Ground-state bootstrap of a Fermi–Pasta–Ulam–Tsingou chain with fixed ends

On the whole of ℝ², with ħ = 1, H = ½(p_x² + p_y²) + V and
  V = 0.1[x³ + (y − x)³ − y³] + 0.1[x⁴ + (y − x)⁴ + y⁴] + 0.5y².
Bound the ground energy E₀ on both sides.

Bounds, including derived ones, are rounded outwards (lower ones down, upper ones up). Widths, growth factors and percentages come from the printed numbers, and keep two significant digits.

Expanded, V = 0.2x⁴ − 0.4x³y + 0.6x²y² − 0.4xy³ + 0.2y⁴ + 0.3x²y − 0.3xy² + 0.5y². The partial derivatives of V are
  V_x = 0.8x³ − 1.2x²y + 1.2xy² − 0.4y³ + 0.6xy − 0.3y²
  V_y = −0.4x³ + 1.2x²y − 1.2xy² + 0.8y³ + 0.3x² − 0.6xy + y
Stationarity, ⟨[H, O]⟩ = 0, gives
  O = xp_x: ⟨p_x²⟩ = 0.8⟨x⁴⟩ − 1.2⟨x³y⟩ + 1.2⟨x²y²⟩ − 0.4⟨xy³⟩ + 0.6⟨x²y⟩ − 0.3⟨xy²⟩
  O = yp_y: ⟨p_y²⟩ = −0.4⟨x³y⟩ + 1.2⟨x²y²⟩ − 1.2⟨xy³⟩ + 0.8⟨y⁴⟩ + 0.3⟨x²y⟩ − 0.6⟨xy²⟩ + ⟨y²⟩
  O = p_x: 0.8⟨x³⟩ − 1.2⟨x²y⟩ + 1.2⟨xy²⟩ − 0.4⟨y³⟩ + 0.6⟨xy⟩ − 0.3⟨y²⟩ = 0
  O = p_y: −0.4⟨x³⟩ + 1.2⟨x²y⟩ − 1.2⟨xy²⟩ + 0.8⟨y³⟩ + 0.3⟨x²⟩ − 0.6⟨xy⟩ + ⟨y⟩ = 0
So E₀ = ⟨ε⟩, with ε = 0.6x⁴ − 1.2x³y + 1.8x²y² − 1.2xy³ + 0.6y⁴ + 0.75x²y − 0.75xy² + y².

Every state has ⟨O†O⟩ ≥ 0, and the ground state also has ⟨O†[H, O]⟩ ≥ 0, as O cannot lower its energy. For O = ∂_x + W, with a polynomial W, these are ⟨P⟩ ≥ 0 and ⟨N⟩ ≥ 0, where
  P = xV_x + W² − W_x, N = ½V_xx − 2WV_x + 0.5|∇W|², and likewise in the other variables.

From below:
  O = ∂_x − 0.04 + 0.83x − 0.17y + 0.05x² + 0.12xy − 0.06y²: P₁ = 0.8025x⁴ − 1.188x³y + 1.2084x²y² − 0.4144xy³ + 0.0036y⁴ + 0.083x³ + 0.7822x²y − 0.4404xy² + 0.0204y³ + 0.6849x² − 0.2918xy + 0.0337y² − 0.1664x − 0.1064y − 0.8284
  O = ∂_y + 0.04 − 0.17x + 1.3y + 0.09x² − 0.12xy − 0.04y²: P₂ = 0.0081x⁴ − 0.4216x³y + 1.2072x²y² − 1.1904xy³ + 0.8016y⁴ − 0.0306x³ + 0.5748x²y − 0.8984xy² − 0.104y³ + 0.0361x² − 0.4516xy + 2.6868y² + 0.1064x + 0.184y − 1.2984
  ε − 0.5P₁ − 0.5P₂ = 0.1947x⁴ − 0.3952x³y + 0.5922x²y² − 0.3976xy³ + 0.1974y⁴ − 0.0262x³ + 0.0715x²y − 0.0806xy² + 0.0418y³ − 0.3605x² + 0.3717xy − 0.36025y² + 0.03x − 0.0388y + 1.0634
This equals 0.885 + vᵀGv, where the positive pivots of G's Gaussian elimination show that it is a sum of squares:
  v = (y², xy, x², y, x, 1), G = [0.1974, −0.1988, 0.19, 0.0209, −0.0174, −0.183; −0.1988, 0.2122, −0.1976, −0.0229, 0.0154, 0.188; 0.19, −0.1976, 0.1947, 0.02035, −0.0131, −0.182; 0.0209, −0.0229, 0.02035, 0.00575, −0.00215, −0.0194; −0.0174, 0.0154, −0.0131, −0.00215, 0.0035, 0.015; −0.183, 0.188, −0.182, −0.0194, 0.015, 0.1784], pivots ≈ 0.20, 0.012, 0.0086, 0.0032, 7.8×10⁻⁴, 0.0051
Hence E₀ ≥ 0.885.

Give weight 1 to x and y and weight 2 to each momentum. Both conditions, for all O up to a total weight, and stationarity, for products of two such O, form a semidefinite program in the moments. Its least and greatest ⟨H⟩ bound E₀, and its duals are checked exactly. The width between the bounds is relative to the zero-point energy, E₀ − min V ≈ 1.04.

constraints | free moments | lower | upper | width | seconds
⟨V⟩ with position moments only | 14 | −0.0001 | none | — | 0.02
weight 2, without ⟨O†[H, O]⟩ ≥ 0 | 11 | 0.896 | none | — | 0.02
weight 2 (8 operators) | 15 | 0.896 | 1.300 | 0.39 | 0.03
weight 3 (16 operators) | 33 | 1.0403 | 1.057 | 0.016 | 0.09
weight 4 (30 operators) | 50 | 1.0414507 | 1.041524 | 7.0×10⁻⁵ | 0.3
weight 5 (50 operators) | 83 | 1.04145430 | 1.04145438 | 7.7×10⁻⁸ | 2

Trial states give E₀ ≤ 1.085 (Hartree product) and E₀ ≤ 1.04145432 (44 oscillator states a variable). The bootstrap's upper bound passes the first at weight 3.

With constraints left out at weight 4, each bound's distance from the opposite end of the best interval, [1.04145430, 1.04145432], grows by the factor in brackets:

restriction | lower | upper
no product of two momenta | 1.041403 (×14) | 1.04163 (×2.5)
no O above weight 2 mixes variables | 1.0356 (×1600) | 1.057 (×220)
⟨O†O⟩ only without momenta | 1.003 (×11000) | 1.0496 (×120)
⟨O†O⟩ only to weight 3 | 1.04103 (×120) | 1.0442 (×39)
no O of weight 4 acts on x | 1.04083 (×170) | 1.0514 (×140)

The same constraints bound other means. The further columns are uncertified.

mean of | certified at weight 4 | a loose optimum at weight 2, without ⟨O†[H, O]⟩ ≥ 0 | Hartree product state
x | [0.02073, 0.02093] | 0.011 | 0.051
y | [−0.03076, −0.03068] | −0.051 | −0.039
x² | [0.49259, 0.49283] | 0.62 | 0.44
y² | [0.36886, 0.36893] | 0.40 | 0.33
xy | [0.09395, 0.09404] | 0.076 | −0.0020
x⁴ | [0.67460, 0.67485] | 0.53 | 0.53
p_x² | [0.54659, 0.54669] | 0.41 | 0.58

The covariance of x and y is in [0.09458, 0.09469], so they are correlated. The variance of y is at least 0.367, so the dipole sum rule makes its polarizability at least 4 × 0.367² ≥ 0.538. A Gaussian with variances 0.42 and 0.33, centred at (0.05, −0.04), gives E₀ ≤ 1.0912, above the best upper bound by 4.8% of the zero-point energy.